Partition function of an Ising spin glass on an antiprism over an 8-gon

Spins σ = ±1 on sites a to p have H = −ΣJσσ′ over 32 bonds.
J = 1: ab, ac, ao, ap, bc, bd, bp, de, df, ef, eg, fg, fh, gh, gi, hi, hj, ij, ik, jk, jl, kl, km, lm, ln, mn, mo, np, op
J = −1: cd, ce, no
Bound ln Z at kT = 2.

Bounds are rounded outwards (lower ones down, upper ones up), and the gaps between them come from the printed numbers.

As a trial state, keep only the tree ab, ac, ap, ce, de, ef, fg, gh, hi, ij, jk, kl, lm, mn, op. Correlations multiply along it, with t = tanh(1/2) = 0.4621, so the other bonds' J⟨σσ⟩ are: ao via p, t²; bc via a, t²; bd via ace, −t⁴; bp via a, t²; cd via e, t²; df via e, t²; eg via f, t²; fh via g, t²; gi via h, t²; hj via i, t²; ik via j, t²; jl via k, t²; km via l, t²; ln via m, t²; mo via lkjihgfecap, −t¹²; no via mlkjihgfecap, t¹³; np via mlkjihgfeca, −t¹². Gibbs–Bogoliubov adds (13t² − t⁴ − 2t¹² + t¹³)/T to 16 ln 2 + 15 ln cosh(1/2), so ln Z ≥ 14.257. Retuning the tree's correlations gives 15.648, with hi moving most, to 0.87.

If a random tree contains each bond with probability ρ, then H is the mean of tree models with couplings J/ρ, and convexity bounds ln Z from above. With the three trees
ab, ap, bd, ce, ef, eg, fh, hi, ij, ik, kl, lm, mo, no, np
ac, ao, bc, cd, de, df, fg, gh, gi, jk, jl, ln, mn, no, np
ab, ac, bp, cd, de, fg, gh, hi, hj, jk, km, lm, ln, mo, op
equally likely, ln Z ≤ 16 ln 2 + (26/3) ln cosh(3/4) + (19/3) ln cosh(3/2) ≤ 18.747. Over all 15,586,704 spanning trees, ρ is the effective resistance: about 0.43 on ab, ap, bc, cd, de, ef, fg, gh, hi, ij, jk, kl, lm, mn, no, op; about 0.50 on ac, ao, bd, bp, ce, df, eg, fh, gi, hj, ik, jl, km, ln, mo, np. The unrounded values give 18.390.

Any n sites can hold Σρ ≤ n − 1, and within that limit the best ρ evens out |J|/ρ. The densest part is the whole graph, with Σ|J| = 32 for 15 tree bonds. So ln Z ≤ 16 ln 2 + 15 ln cosh(16/15) ≤ 18.373, whatever the signs.

Splitting Z by the relative signs of some spins merges them into one, which feels the sum of their fields. Each line bounds one branch's ln Z with its own best ρ, after any constant ΣJσσ′/T among the merged spins.
n = o: field a + l + 2m + 2p; −1/2 + 15 ln 2 + 14 ln cosh(31/28) ≤ 17.1445
n = −o: field −a + l; 1/2 + 15 ln 2 + 14 ln cosh(27/28) ≤ 16.5932
n = o = b: field 2a + c + d + l + 2m + 3p; −1/2 + 14 ln 2 + 2 ln cosh(3/2) + 11 ln cosh(25/22) ≤ 16.870
n = o = −b: field −c − d + l + 2m + p; −1/2 + 14 ln 2 + 11 ln cosh(12/11) + 2 ln cosh(3/4) ≤ 15.273
n = −o = b: field c + d + l + p; 1/2 + 14 ln 2 + 11 ln cosh(1) + 2 ln cosh(3/4) ≤ 15.493
n = −o = −b: field −2a − c − d + l − p; 1/2 + 14 ln 2 + 11 ln cosh(23/22) + 2 ln cosh(1) ≤ 16.229
n = o = b = c: field 3a − e + l + 2m + 3p; 13 ln 2 + 2 ln cosh(7/4) + 9 ln cosh(19/18) + ln cosh(1) ≤ 15.9084
n = o = b = −c: field a + 2d + e + l + 2m + 3p; −1 + 13 ln 2 + ln cosh(3/2) + 10 ln cosh(23/20) + ln cosh(1) ≤ 14.8242
n = o = −b = c: field a − 2d − e + l + 2m + p; −1 + 13 ln 2 + 10 ln cosh(23/20) + 2 ln cosh(3/4) ≤ 14.0515
n = o = −b = −c: field −a + e + l + 2m + p; 13 ln 2 + 9 ln cosh(19/18) + ln cosh(1) + 2 ln cosh(3/4) ≤ 14.2518
n = −o = b = c: field a − e + l + p; 1 + 13 ln 2 + 10 ln cosh(19/20) + 2 ln cosh(3/4) ≤ 14.4899
n = −o = b = −c: field −a + 2d + e + l + p; 13 ln 2 + 9 ln cosh(19/18) + ln cosh(1) + 2 ln cosh(3/4) ≤ 14.2518
n = −o = −b = c: field −a − 2d − e + l − p; 13 ln 2 + 9 ln cosh(19/18) + ln cosh(1) + 2 ln cosh(3/4) ≤ 14.2518
n = −o = −b = −c: field −3a + e + l − p; 1 + 13 ln 2 + ln cosh(3/2) + ln cosh(1) + 10 ln cosh(19/20) ≤ 15.2626
The table sums Z over these branches and those of further splits, giving each its own retuned tree for the lower bound. The spins are picked greedily for the upper bound, in an untimed search. Gaps are relative to ln Z − 16 ln 2, which by enumeration is 5.015.
spins merged | ln Z ≥ | ln Z ≤ | gap | time
no | 15.465 | 17.600 | 43% | 0.2 s
nob | 15.469 | 17.554 | 42% | 0.3 s
nobc | 15.673 | 16.950 | 25% | 0.6 s
nobca | 15.860 | 16.893 | 21% | 1 s
nobcak | 15.881 | 16.856 | 19% | 2 s
nobcakg | 15.993 | 16.598 | 12% | 3 s
nobcakgh | 16.030 | 16.340 | 6.2% | 5 s

Of 16 rings of 3 bonds, bcd, mno and nop are frustrated; of 16 rings of 4 bonds, abdc, aonp, bced and lmon are frustrated. Enumeration gives the levels −26 (×6), −22 (×50), −18 (×250), −14 (×1268), … and ln Z = 16.105. Bethe's choice ρ = 1 gives 14.934, which the bounds already show to be too low. At other temperatures, without branching, ln Z is bounded as follows.
T | tree ≥ | exact | reweighted ≤
8 | 11.23 | 11.36 | 11.62
4 | 11.88 | 12.26 | 13.13
1 | 27.49 | 27.95 | 32.91
1/2 | 53.38 | 53.79 | 64.70